CH₃ torsion in N-ethylformamide: the A–E splitting

The CH₃ group of N-ethylformamide (SMILES CCNC=O), with the dihedrals C–C–N–C near 110° and O–C–N–C near 0°, turns about its C–C bond. In cm⁻¹, on 2π-periodic functions,

H = −5.54 d²/dφ² + V, V = 1241(1 − cos 3φ)/2 + 10(1 − cos 6φ)/2.

V was fitted to MP2/def2-TZVP energies along a relaxed scan, and F = 5.54 comes from the reduced moment of inertia; the rounded numbers define H.

H mixes the waves exp(imφ) only within a class of m modulo 3. Let E_A and E_E be the lowest levels for m ≡ 0 and m ≡ 1, and bound δ = E_E − E_A. All claims are about this model, not about experiment.

Bounds, including derived ones, are rounded outwards (lower ones down, upper ones up). Widths, ratios and the difference of two Ritz values come from the printed numbers.

With c = cos 3φ, V = 630.5 − 620.5c − 10c² ≥ 0. The positive function exp(bc) has local energy Hψ/ψ = V + 49.86(bc − b²(1 − c²)). At b = 2.4 that is 343.3064 − 500.836c + 277.1936c², least at c = 0.903, so by Barta's inequality both levels are at least 117.07.

In plane waves the diagonal is 5.54m² + 625.5, and m is coupled to m ± 3 by −310.25 and to m ± 6 by −2.5. For E_E keep the 5 waves m = −5, −2, 1, 4, 7, whose diagonal entries are 764, 647.66, 631.04, 714.14, 896.96. The lowest eigenvector of this block is about (0.277, 0.553, 0.627, 0.438, 0.181), and gives E_E ≤ 138.7.

Since V ≥ 0 and E_E ≤ 138.7, on the omitted waves H − E_E is at least the diagonal matrix 5.54m² − 138.7, which is 215.86 at m = −8, 415.3 at m = 10, 531.64 at m = −11 and 797.56 at m = 13, and larger beyond. Eliminating them (a Schur complement) therefore takes at most Σₘ H_am H_mb/(5.54m² − 138.7) from the block, as a matrix in a and b. The corners lose 310.25²/215.86 + 2.5²/531.64 = 445.93 at m = −5 and 310.25²/415.3 + 2.5²/797.56 = 231.78 at m = 7; the off-diagonal entries beside them lose 3.59 and 1.87, and the diagonal loses 0.0290 at m = −2 and 0.0150 at m = 4. With 42.6 subtracted from its diagonal, the lowered block has the positive pivots 275.5, 247.5, 192.3, 160.7, 0.32. So E_E ≥ 42.6.

Keeping more waves of least |m| in each class gives (fewer than 3 do not bound δ, and are left out):

waves | E_A | E_E | δ | width/final δ | time
3 | ≤ 209.8 | ≤ 214.3 | no bound | – | 2 ms
5 | [85.4, 136.5] | [42.6, 138.7] | [−94, 54] | 2.9×10⁷ | 20 ms
7 | [121.5, 124.2] | [120.6, 124.7] | [−3.6, 3.2] | 1300000 | 30 ms
9 | [122.84, 122.96] | [122.81, 123.00] | [−0.15, 0.16] | 61000 | 40 ms
11 | [122.8839, 122.8865] | [122.8832, 122.8882] | [−0.0033, 0.0043] | 1500 | 70 ms
13 | [122.884650, 122.884689] | [122.884644, 122.884730] | [−5×10⁻⁵, 8×10⁻⁵] | 26 | 90 ms
15 | [122.88465825, 122.88465863] | [122.88466324, 122.88466420] | [4.6×10⁻⁶, 6.0×10⁻⁶] | 0.27 | 100 ms
17 | [122.8846583164, 122.8846583190] | [122.8846634081, 122.8846634153] | [5.0891×10⁻⁶, 5.0989×10⁻⁶] | 0.0019 | 100 ms
19 | [122.884658316831, 122.884658316844] | [122.884663409155, 122.884663409193] | [5.092311×10⁻⁶, 5.092362×10⁻⁶] | 1.0×10⁻⁵ | 200 ms

With 3 waves the omitted floor, 199.44 at |m| = 6, is not above the rounded upper bound 209.8, so E_A has no Schur bound. Barta's bound misses E_A by 5.8, or 1100000 times δ, and the Schur bound overtakes it with 7 waves. The two levels' brackets separate with 15 waves. The difference of two Ritz values is no bound: with 13 waves it is 4.1×10⁻⁵. For N-ethylformamide the splitting is 152.66 to 152.67 kHz, 9.19×10⁻⁷ of the free rotor's value 5.54 cm⁻¹.

Changing one thing at a time:

change | waves | E_A | δ | lower end/5.092311×10⁻⁶
CD₃ (F = 2.91) | 25 | [89.766, 89.767] | [2.159×10⁻⁹, 2.160×10⁻⁹] | 0.000424
CT₃ (F = 2.03) | 29 | [75.227, 75.228] | [8.435×10⁻¹², 8.436×10⁻¹²] | 1.66×10⁻⁶
cos 6φ term dropped | 19 | [121.17, 121.18] | [5.47135×10⁻⁶, 5.47139×10⁻⁶] | 1.07
coefficient 1241 lowered to 1100 | 19 | [115.68, 115.69] | [1.487×10⁻⁵, 1.488×10⁻⁵] | 2.92
coefficient 1241 raised to 1400 | 21 | [130.53, 130.54] | [1.621×10⁻⁶, 1.622×10⁻⁶] | 0.318

Without the term in cos 6φ H is Mathieu's operator with q = 1241/49.86 ≈ 24.8897. The deep-well formula 299.16·√(2/π)·q^(3/4)·exp(−4√q) gives 5.730×10⁻⁶, which is 1.05 times the certified 5.47135×10⁻⁶.

Gaps and ratios use the printed bounds unless stated. Intermediate decimals and uncertified values are each rounded from full precision. The final splitting is the row with 19 waves.